Onsager's lower bound for Ba⁴⁵⁺

Ba⁴⁵⁺ (sodium-like barium) has 11 electrons and a fixed nucleus, with H = Σᵢ(−½∇ᵢ² − 56/rᵢ) + W (continuum, nonrelativistic, atomic units), where W sums 1/rᵢⱼ over 55 pairs. Bound its lowest energy E by replacing W with a one-electron potential.

Bounds are rounded outwards (lower ones down, upper ones up). Gaps and percentages come from the printed numbers.

The Hartree–Fock determinant [Ne] 3s ²S gives E ≤ −5924.9. Its repulsion, 502.9, is a spherical Hartree energy of 598.3 less X = 95.4 for exchange and self-interaction. Dropping W leaves hydrogenic shells with 2, 8 and 1 electrons, so E ≥ −56²(2/2 + 8/8 + 1/18) ≥ −6446.3.

Smear each electron into a unit cloud ∝ exp(−|x − xᵢ|²/s²). By Newton's theorem two clouds repel by at most 1/rᵢⱼ, and the 11 clouds minus any screening charge σ have positive Coulomb energy, a square that we drop. If σ is a sum of Gaussians with charges q and radii a,

W ≥ Σᵢu(rᵢ) − D,  u(r) = Σq erf(r/√(a² + s²))/r − 1/(√(2π)s),  D = ΣΣqq′/√(π(a² + a′²)).

The electrons are now independent, so E is at least the sum of the 11 lowest levels of −½∇² − 56/r + u, less D. One Gaussian, with q = 10.4, a = 0.084 and s = 0.039, makes u = 10.4 erf(r/√0.008577)/r − 1/(0.039√(2π)) and D = 10.4²/(0.084√(2π)) ≤ 513.69. Sturm counts bound the levels from below, per electron: 1s² −1455.90, 2s² −315.32, 2p⁶ −306.95, 3s −137.49, so E ≥ −5521.63 − 513.69 ≥ −6035.4.

Mean radii run from 0.027 to 0.27, so let each electron take, at each r, the allowed s that makes u largest. Each row refits the parameters (the first four rows start from the later ones), and its gap is measured from −5924.9.

Gaussians in σ | total charge | allowed widths | E ≥ | gap | gap/X | seconds
1 | 10.4 | 0.039 | −6035.4 | 110.5 | 1.16 | 0.5
3 | 10.9 | 0.038 | −6032.4 | 107.5 | 1.13 | 0.4
3 | 11 | 0.027, 0.055 | −6016.9 | 92.0 | 0.964 | 0.4
3 | 11 | 0.024, 0.041, 0.075 | −6011.7 | 86.8 | 0.910 | 0.4
1 | 9.9 | all | −6016.4 | 91.5 | 0.959 | 0.4
2 | 10.7 | all | −6006.6 | 81.7 | 0.856 | 0.5
3 | 10.9 | all | −6006.0 | 81.1 | 0.850 | 1

Of the first row's gap, more Gaussians alone remove 2.7%, free widths alone 17%, and both 27%.

With the single width 0.038, (q, a) = (1.3, 0.04), (7.4, 0.085), (2.2, 0.18) gives D ≤ 509.94 and, per electron, the lower bounds 1s² −1454.24, 2s² −315.94, 2p⁶ −307.58, 3s −136.58, so E ≥ −5522.42 − 509.94 ≥ −6032.4.

The last row's (q, a) = (1.7, 0.027), (6.2, 0.08), (3, 0.18) gives D ≤ 533.37 (the unrounded sum of self-energies near 42.7, 192, 19.9 and cross terms near 141, 31.6, 107). At a few radii, with one term for each Gaussian and the smeared electron's self-energy last, adding the terms as rounded:

r | best s | u(r) | screened charge 56 − ru
0.02 | 0.020 | 51 + 83 + 19 − 20 = 133 | 53.3
0.05 | 0.030 | 31.3 + 73.4 + 18.1 − 13.3 = 109.5 | 50.5
0.1 | 0.048 | 16.8 + 54.0 + 16.6 − 8.3 = 79.1 | 48.1
0.2 | 0.095 | 8.5 + 30.3 + 12.5 − 4.2 = 47.1 | 46.6
0.5 | 0.26 | 3.38 + 12.28 + 5.85 − 1.53 = 19.98 | 46.0

Its lowest levels, beside those of the bare nucleus:

subshell | electrons | −56²/2n² | level ≥ | running sum
1s | 2 | −1568 | −1440.89 | −2881.78
2s | 2 | −392 | −313.85 | −3509.48
2p | 6 | −392 | −305.44 | −5342.12
3s | 1 | −174 | −130.50 | −5472.62

So E ≥ −5472.62 − 533.37 ≥ −6006.0, and the gap of 81.1 is 1.4% of the upper bound's size and 16% of the repulsion. Deleting each Gaussian in turn, without refitting, costs 39, 192 and 21.

Evaluating each step in the determinant splits the gap (uncertified):

source | first row | last row
smearing | 57.36 | 38.63
square: clouds about their mean | 49.32 | 41.88
square: that mean minus σ | 2.97 | 0.04
the rest: orbital relaxation, mesh and rounding | 0.85 | 0.55

The hole energy, u minus the potential of σ, stands in for exchange. Per electron:

orbital | ⟨r⟩ | s there | exchange | hole energy | ratio
1s | 0.027 | 0.022 | −19.1 | −28.6 | 1.5
2s | 0.11 | 0.052 | −6.97 | −12.2 | 1.8
2p | 0.097 | 0.047 | −6.83 | −13.9 | 2.0
3s | 0.27 | 0.13 | −2.20 | −5.20 | 2.4

Summed over the determinant's electrons, hole energies overshoot exchange by 19, 53 and 3.0 in shells n = 1, 2 and 3. The gap is 63% of the 3s orbital's binding energy, 128.